⁹⁶Ag in the p1/2–g9/2 shell model with a contact force, spin 2

⁹⁶Ag is modelled as nine protons and eleven neutrons outside an inert ⁷⁶Sr core, in the finite basis of the orbits 1p1/2 and 0g9/2 at ε = 0 and 0.9 MeV. They interact only through the contact force −C b³ δ(r₁ − r₂), for oscillator orbitals of length b, with C = 120 MeV for pairs of isospin 0 and 80 MeV for isospin 1. Bound E, the lowest of the 16 levels with spin I = 2 and either parity.

After allowing for any numerical error, bounds are rounded outwards (lower ones down, upper ones up). Gaps come from the printed numbers.

Diagonal elements of the interaction V, in MeV:
p1/2–p1/2, J = 0, 1: −1.44, −2.16
p1/2–g9/2, J = 4, 5: −1.53, −0.83 (T = 0) and 0, −0.46 (T = 1)
g9/2–g9/2, J = 0…9: −3.83, −2.96, −0.93, −1.28, −0.48, −1.04, −0.29, −1.15, −0.15, −2.08
Between J = 0 pairs in p1/2, g9/2, V ≈ [−1.44, −1.14; −1.14, −3.83].

Average over all determinants of protons (p1/2)² (g9/2)⁷, neutrons (p1/2)² (g9/2)⁹. Pair counts times means of the unrounded V, isospin 0 then 1, are 3·(−2.1608) + 3·(−1.4405) for p1/2–p1/2, 16·(−1.1459) + 48·(−0.2546) for p1/2–g9/2 and 34.65·(−1.5661) + 85.35·(−0.4254) for g9/2–g9/2. With Σε = 14.4, this centroid, taken without regard to spin, is −117.53.

H is the sum over 190 pairs of V + (ε₁ + ε₂)/19, whose lowest eigenvalues, with their (J, T), are at least −4.203 (0⁺, 1), −3.471 (1⁺, 0), −1.989 (9⁺, 0), −1.554 (1⁺, 0), −1.481 (4⁻, 0), −1.191 (3⁺, 0), −1.052 (7⁺, 0), −0.972 (0⁺, 1), −0.950 (5⁺, 0) and −0.834 (2⁺, 1). So E ≥ 190·(−4.203) ≥ −798.57. By Yang's bound one pair state holds at most 20·6/(2·24) = 5/2 pairs, so filling the multiplets gives E ≥ (15/2)·(−4.203) + (15/2)·(−3.471) + (95/2)·(−1.989) + (15/2)·(−1.554) + (45/2)·(−1.481) + (35/2)·(−1.191) + (75/2)·(−1.052) + (15/2)·(−0.972) + (55/2)·(−0.950) + (15/2)·(−0.834) ≥ −296.98.

Minimizing ⟨H⟩ over two-body density matrices that obey necessary conditions gives a lower bound. Coupled to good angular momentum, the matrix has 18 entries, with ⟨I²⟩ = 6 (which fixes the spin only on average) and ⟨T²⟩ ≥ 2. D, Q and G require ⟨O†O⟩ ≥ 0 for O = aa, a†a† and a†a, and T1 and T2 require ⟨O†O + OO†⟩ ≥ 0 for a†a†a† and a†a†a, in blocks labelled by the rank, parity and isospin of O. Where a row's optimum clearly violates a block not yet imposed, one is named. The last row gives up isospin averaging, to fix exactly Z = 9 valence protons.
conditions | blocks, largest size | E ≥ | gap | violated eigenvalue | time
D | 14, 2 | −557.78 | 10162% | G(1⁺, 0): −42 | 10 ms
DQ | 28, 2 | −134.63 | 299% | G(1⁺, 0): −0.36 | 20 ms
DG | 38, 2 | −129.96 | 190% | Q(1⁺, 0): −0.25 | 20 ms
DQG | 52, 2 | −127.60 | 135% | T2(3/2⁻, 1/2): −0.075 | 30 ms
+T1 | 93, 5 | −127.60 | 135% | T2(3/2⁻, 1/2): −0.075 | 50 ms
+T2 | 140, 16 | −126.57 | 111% | – | 0.2 s
+sharp Z | 156, 32 | −125.00 | 74% | – | 0.4 s
From above, diagonalization in the better parity sector (105 states, 0.2 s) gives −121.82. So −125.00 ≤ E ≤ −121.82 MeV, with the lower bound from the +sharp Z row, whose own certificate isn't printed. Gaps to that upper bound are shares of 4.29 MeV, the trial state's gain below the centroid.

In the trial state, the DQG certificate's squares make up its gap of 5.78 MeV (G 67%, Q 33%). Of its 24 G blocks, these matter most. Listed, from unrounded values, are the lowest eigenvalue at the DQ optimum, the MeV lost if the block is dropped, its squares' value in the trial state, and the main transitions in its leading square.
block | eigenvalue | loss | value | transitions
(1⁺, 0) | −0.36 | 1.4 | 0.10 | 63% g9/2→g9/2, 37% p1/2→p1/2
(5⁻, 0) | −0.23 | 0.96 | 0.67 | 59% p1/2→g9/2, 41% g9/2→p1/2
(9⁺, 0) | −0.14 | 0.32 | 0.70 | 100% g9/2→g9/2
(5⁺, 0) | −0.13 | 0.17 | 2.24 | 100% g9/2→g9/2
(3⁺, 0) | −0.08 | 0.14 | 0.15 | 100% g9/2→g9/2

The orbits' occupations (uncertified), and the number of pairs in the fullest J = 0 isotriplet:
optimum | p1/2 | g9/2 | pairs
DQ | 3.29 | 16.71 | 6.11
DQG | 3.11 | 16.89 | 3.79
+T1 | 3.11 | 16.89 | 3.79
+T2 | 2.99 | 17.01 | 3.66
diagonalization | 3.69 | 16.31 | 2.97

With ⟨H⟩ ≤ −121.82 added, the last rung proves that the lowest state has, on average, 1.34 to 4.00 nucleons in p1/2 and 15.99 to 18.66 in g9/2.